The best order of 6 unequal ions in a quartic well

6 classical particles move on the x axis: 3 of kind A (charge q = 4, trap energy x⁴), 2 of kind B (charge q = 6, trap energy 1.5x⁴) and 1 of kind C (charge q = 9, trap energy 2.25x⁴). A pair at distance r adds qq′/r. Find the order in the ground state, and enclose its energy E₀.

Bounds, including the cost of other orders, are rounded outwards (lower ones down, upper ones up), and the closest rival's energy down and its slack up. Percentages come from the printed bounds.

In a fixed order each pair energy is convex in x′ − x, so it lies above its tangent at trial positions, a constant force qq′/r². The particles then decouple. With G the net force on one from the others, minimizing qx⁴/4 − Gx gives E ≥ E_trial − Σ [qx⁴/4 − Gx + ¾(G⁴/q)^(1/3)] for that whole order. Take ABBACA at −2.31, −1.493, −0.547, 0.337, 1.338, 2.298. For each later particle, a row gives the distance, the pair energy and the force on that particle.
A₁ | 0.817, 29.37576, 35.9556 | 1.763, 13.61316, 7.7216 | 2.647, 6.04458, 2.2836 | 3.648, 9.86842, 2.7052 | 4.608, 3.47222, 0.7535
B₂ | 0.946, 38.05497, 40.2272 | 1.83, 13.11475, 7.1665 | 2.831, 19.07453, 6.7377 | 3.791, 6.33078, 1.67
B₃ | 0.884, 27.14932, 30.7119 | 1.885, 28.64721, 15.1975 | 2.845, 8.43585, 2.9652
A₄ | 1.001, 35.96404, 35.9281 | 1.961, 8.1591, 4.1607
C₅ | 0.96, 37.5, 39.0625
particle | G | qx³ | slack
A₁ | −49.4195 | −49.3056 | 0.00010
B₂ | −19.8458 | −19.9678 | 0.00019
B₃ | −0.9258 | −0.982 | 0.00030
A₄ | 0.0732 | 0.1531 | 0.0027
C₅ | 21.506 | 21.5581 | 2.8×10⁻⁵
A₆ | 48.6119 | 48.5412 | 3.9×10⁻⁵
The rows' pair energies sum to 62.37414 + 76.57503 + 64.23238 + 44.12314 + 37.5, and the trap adds 71.17222. The minimum for ABBACA is therefore in [355.9735, 355.9770].

trial for ABBACA | lower | upper | gap/E₀
equal spacing 0.9 from −2.35, matched to the equilibrium | 335 | 359 | 6.7%
equilibrium rounded to 0.1 | 344 | 357 | 3.7%
equilibrium rounded to 0.01 | 355.44 | 355.99 | 0.15%
equilibrium rounded to 0.001 | 355.9735 | 355.9770 | 0.00098%

The closest rival, ACAABB, taken at −2.304, −1.348, −0.361, 0.393, 1.231, 2.151, has the unbalanced forces −0.035, 0.074, −0.035, 0.036, −0.041, 0.008, so it can't go below its energy less its slack, 356.0001 − 0.0009 = 355.9992. Certifying all 30 orders (up to reflection) at their equilibria, in interval arithmetic, took 0.05 s. The table has the lowest 14 and the highest two.
rank | order | spacings | E, at least
1 | ABBACA | 0.82, 0.95, 0.88, 1.00, 0.96 | 355.97683
2 | ACAABB | 0.96, 0.99, 0.75, 0.84, 0.92 | 356.0001
3 | ABABCA | 0.82, 0.83, 0.87, 1.13, 0.96 | 356.387
4 | ACABAB | 0.96, 1.00, 0.88, 0.82, 0.80 | 356.571
5 | ABBAAC | 0.81, 0.93, 0.86, 0.73, 0.95 | 356.686
6 | ABAABC | 0.81, 0.81, 0.74, 0.85, 1.07 | 356.702
7 | ABAACB | 0.81, 0.82, 0.75, 1.01, 1.07 | 356.827
8 | BBAAAC | 0.91, 0.82, 0.73, 0.72, 0.94 | 356.850
9 | ABABAC | 0.81, 0.82, 0.85, 0.85, 0.95 | 356.851
10 | ACBAAB | 0.96, 1.12, 0.86, 0.71, 0.80 | 357.09
11 | AABBCA | 0.70, 0.81, 1.00, 1.14, 0.96 | 357.14
12 | AABABC | 0.70, 0.80, 0.85, 0.86, 1.08 | 357.27
13 | BABAAC | 0.80, 0.81, 0.85, 0.73, 0.94 | 357.33
14 | AABACB | 0.70, 0.80, 0.87, 1.02, 1.07 | 357.45
29 | AABCAB | 0.71, 0.81, 1.16, 0.98, 0.82 | 359.32
30 | AAACBB | 0.70, 0.70, 1.00, 1.13, 0.93 | 359.42
The first equilibrium's energy is at most 355.97684. So 355.97683 ≤ E₀ ≤ 355.97684, and the ground state is ABBACA. Any inequivalent order costs at least 0.023 more, about 0.0065% of E₀.